The occupation of 2π in HOB from density matrices under an energy cap

HOB is linear, in the order H–O–B along z. It has O–H = 0.96 Å and O–B = 1.28 Å. Ĥ is the Coulomb Hamiltonian of 10 electrons (4 more are frozen) in 9 orbitals: 3σ² 4σ² 1π⁴ 5σ² of Hartree–Fock (RHF) in cc-pVDZ, and the 4 virtual combinations closest to the STO-3G space. Its rounded integrals define a finite-basis problem, not the continuum one. Energies are in mEh, with totals counted from E(RHF) = −100.100 Eh. The Fock levels are 3σ −1424 (72% on O), 4σ −877 (64% on O), 1π −595 (88% on O), 5σ −353 (97% on B), 2π 276 (88% on B), 6σ 420 (55% on H) and 7σ 879 (57% on B). Percentages are uncertified weights of orbitals on atoms and, below, of vectors in excitations i → a of the RHF determinant (only the largest are listed).

ψ is the lowest of 1436 ¹A₁ states (in C₂v), and A is the occupation of 2π, the number of electrons in that shell. Operators are projected on these states. Enclose ⟨A⟩ in ψ by semidefinite programs over the 570 elements of the one- and two-electron density matrices, given the electron number N, the spin S and an upper bound U on the energy. Bounds are rounded outwards. Widths are taken from the printed bounds; other table entries, intermediate steps and diagnostics use unrounded values.

The one-electron matrix of A has the rounded eigenvalues 0 (×7), 1 (×2). Filling the unrounded ones from either end with 5 pairs gives A₋ = 0 ≤ A ≤ A₊ = 4. Every state has ⟨O†O⟩ ≥ 0 for O ~ aa (D), a†a† (Q) and a†a (G), and ⟨O†O + OO†⟩ ≥ 0 for aaa (T1) and a†aa (T2). For O ~ a†a that keep its spin and spatial symmetry, the eigenstate ψ also obeys 12 Brillouin equations ⟨[Ĥ, O]⟩ = 0 (B) and, being the lowest, stability, ⟨[O†, [Ĥ, O]]⟩ ≥ 0 (St). So ⟨A⟩ lies between the extremes of A over all density matrices that pass these tests and have ⟨Ĥ⟩ ≤ U; no gap is needed. With U = −84.65, from full CI, verified dual solutions give these intervals, whose widths are in units of 0.0869, the distance from RHF's 0 to the uncertified true 0.0869:
conditions | largest block | seconds | energy ≥ | ⟨A⟩ | width
D and occupations ≤ 2 | 21 | 0.19 | −5122 | [A₋, A₊] | 46
DQ | 21 | 0.32 | −1088 | [A₋, 3.02] | 35
DQG | 33 | 0.62 | −100 | [0.02, 0.27] | 2.9
DQG + B | 33 | 0.71 | −100 | [0.02, 0.27] | 2.9
DQG + T1 + T2 | 245 | 24 | −85.12 | [0.070, 0.109] | 0.45
DQG + T1 + T2 + B | 245 | 21 | −85.12 | [0.070, 0.109] | 0.45

B removes under 3% of the DQG width. It cannot raise the energy bound, since the relaxed set is closed under orbital rotations. T1 and T2 take the distance from that bound to U from 15.35 to 0.47, for which a square-root law predicts a width of 0.25×√(0.47/15.35) ≈ 0.044; it is 0.039. Keeping occupations between 0 and 2, DQG + B gives [0.01, 0.31] without D, [0.01, 0.41] without Q and [A₋, 2.99] without G.

On states of this N and S, with the squares O†O sorted by O's spin, the DQG certificates read, with rounded multipliers, A − 0.02 ⪰ 0.00152(U − Ĥ) + squares, whose mean in ψ includes 47% from singlet G, 18% from singlet Q and 13% from triplet G; and 0.27 − A ⪰ 0.00653(U − Ĥ) + squares, whose mean in ψ includes 42% from singlet G, 26% from singlet Q and 16% from triplet G. DQG's extreme one-electron density matrices (uncertified) differ most in:
element | of A | at the minimum | in ψ | at the maximum
5σ | 0 | 1.985 | 1.945 | 1.816
2π (one orbital) | 1 | 0.011 | 0.043 | 0.131
1π–2π | 0 | 0.022 | 0.051 | 0.082
5σ–6σ | 0 | 0.026 | 0.042 | 0.067
The minimum has |⟨[Ĥ, O]⟩| = 29 for the rotation of 1π into 2π, and a violated doublet T2 condition, led by a†(5σ) a(5σ) a(2π). The maximum has |⟨[Ĥ, O]⟩| = 25 for the rotation of 1π into 2π, and a violated doublet T2 condition, led by a†(5σ) a(5σ) a(2π).

Looser caps give these intervals, beside the extremes over genuine states under the same cap:
cap U | all ¹A₁ states (uncertified) | DQG | DQG + B | DQG + B + St
none | – | [A₋, A₊] | [A₋, A₊] | [A₋, A₊]
0 (RHF) | [0.00, 0.55] | [A₋, 0.66] | [A₋, 0.66] | [A₋, 0.66]
−78.8 (CISD) | [0.03, 0.17] | [0.01, 0.30] | [0.01, 0.30] | [0.01, 0.30]
−84.65 (full CI) | [0.0842, 0.0897] | [0.02, 0.27] | [0.02, 0.27] | [0.02, 0.27]